Is there a gap in a qutrit chain with the moves 10 ↔ 20 and 12 ↔ 21?

Each site of an infinite chain has the states |0⟩, |1⟩, |2⟩, and H = Σhᵢ, where hᵢ acts on 2 consecutive sites as P₁ + P₂, with orthogonal projectors on
P₁: 2|10⟩ − |20⟩
P₂: 3|12⟩ − 2|21⟩
Bound Δ, the infimum of the positive spectrum over all finite defects and domain walls between zero-energy states.

All bounds are rounded outwards (lower ones down, upper ones up). The percentage after “at least” comes from the printed bounds, and is rounded down.

The moves conserve the count N(1) + N(2). Up to period 3, the repeating patterns on which no term acts are 0, 1 and 2.

Upper bounds. H maps a finite defect in such patterns only to other shapes and positions of it, and any positive level among these is at least Δ (z is the Bloch phase per step, tried at ±1). A search of hundreds of defects for low levels gave these examples:
- …000 1 000… and …000 2 000… form a closed class, which stays in place. On it 5H = [[4,−2], [−2,1]]. Here there is 1 zero mode, and the next level is 1.
- …000 11 000…, …000 12 000…, …000 21 000… and …000 22 000… form a closed class, which stays in place. On it 65H = [[52,−26,0,0], [−26,58,−30,0], [0,−30,72,−26], [0,0,−26,13]]. Here there is 1 zero mode, and the next level is (13 − √65)/13 ≤ 0.3799.
- …111 2 111… only hops, in steps of 1. On it 13H = 13 − 6z − 6z⁻¹. At z = 1 this is 1/13.

On 3 sites, h₁+h₂ splits the strings on which it acts into connected classes:
010 020 (and 4 more with this spectrum): [[4,−2], [−2,1]]/5, eigenvalues 0, 1
110 120 210 220: [[52,−26,0,0], [−26,58,−30,0], [0,−30,72,−26], [0,0,−26,13]]/65, characteristic polynomial x(x − 1)(13x² − 26x + 8), eigenvalues 0, (13 − √65)/13, 1, (13 + √65)/13
112 121 211 (and 1 more with this spectrum): [[9,−6,0], [−6,13,−6], [0,−6,4]]/13, eigenvalues 0, 7/13, 19/13

Lower bounds. Let εₘ be the least nonzero level of m consecutive terms with open ends. Terms more than 1 apart commute, so their products are ≥ 0, and ‖h‖ ≤ 1. Squaring the block and adding its translates, as Knabe did, then gives Δ ≥ (mεₘ − 1)/(m − 1), which no length below makes positive. Gosset and Mozgunov's weights j(m + 1 − j) on the terms give (75/77)(ε₈ − 1/15) at m = 8. A semidefinite program also finds a γ for which H² − γH splits into positive m-term pieces and positive distant products, so Δ ≥ γ.
m | largest matrix | εₘ ≥ | in the class of | Gosset–Mozgunov | unknowns in the program | γ | seconds
2 | 4 | 0.3798 | 110 | none | 2 | 0.0769230 | 0.03
3 | 8 | 0.2269 | 1110 | none | – | not run | 0.01
4 | 16 | 0.1679 | 11110 | none | – | not run | 0.03
5 | 32 | 0.1389 | 111110 | none | – | not run | 0.07
6 | 64 | 0.1223 | 1111110 | 0.0157 | – | not run | 0.2
7 | 128 | 0.1119 | 11111110 | 0.0285 | – | not run | 0.4
8 | 256 | 0.1049 | 111111110 | 0.0372 | – | not run | 1

A short certificate, checked exactly, is M = {h₁,h₂} + ΣᵢΣ_P aᵢ(P) Pᵢ ≥ 0, where h = ΣP:
projector | a₁, a₂ | 1 − Σa
P₁ | 0, 12/13 | 1/13
P₂ | 6/13, 6/13 | 1/13
The anticommutators have total weight 1 at distance 1, as in H², and farther terms commute and have products ≥ 0. So the translates of M add up to at most H² − (1/13)H, and Δ ≥ 1/13. On each class of connected states on which a term acts, M is
010 020: [[48,−24], [−24,12]]/65, eigenvalues 0, 12/13
012 021: [[54,−36], [−36,24]]/169, eigenvalues 0, 6/13
100 200 (and 2 more with this spectrum): [[0,0], [0,0]], eigenvalues 0 (×2)
110 120 210 220: [[624,−546,156,0], [−546,660,−570,156], [156,−570,1160,−416], [0,156,−416,156]]/845, characteristic polynomial x(13x − 12)(2197x² − 4732x + 56), eigenvalues 0, 0.0119, 12/13, 2.14
112 121 211 (and 1 more with this spectrum): [[54,−90,36], [−90,150,−60], [36,−60,24]]/169, eigenvalues 0 (×2), 228/169

The certificate meets the last defect's level, so Δ = 1/13 exactly. The level ε₈ exceeds Δ by at least 36%.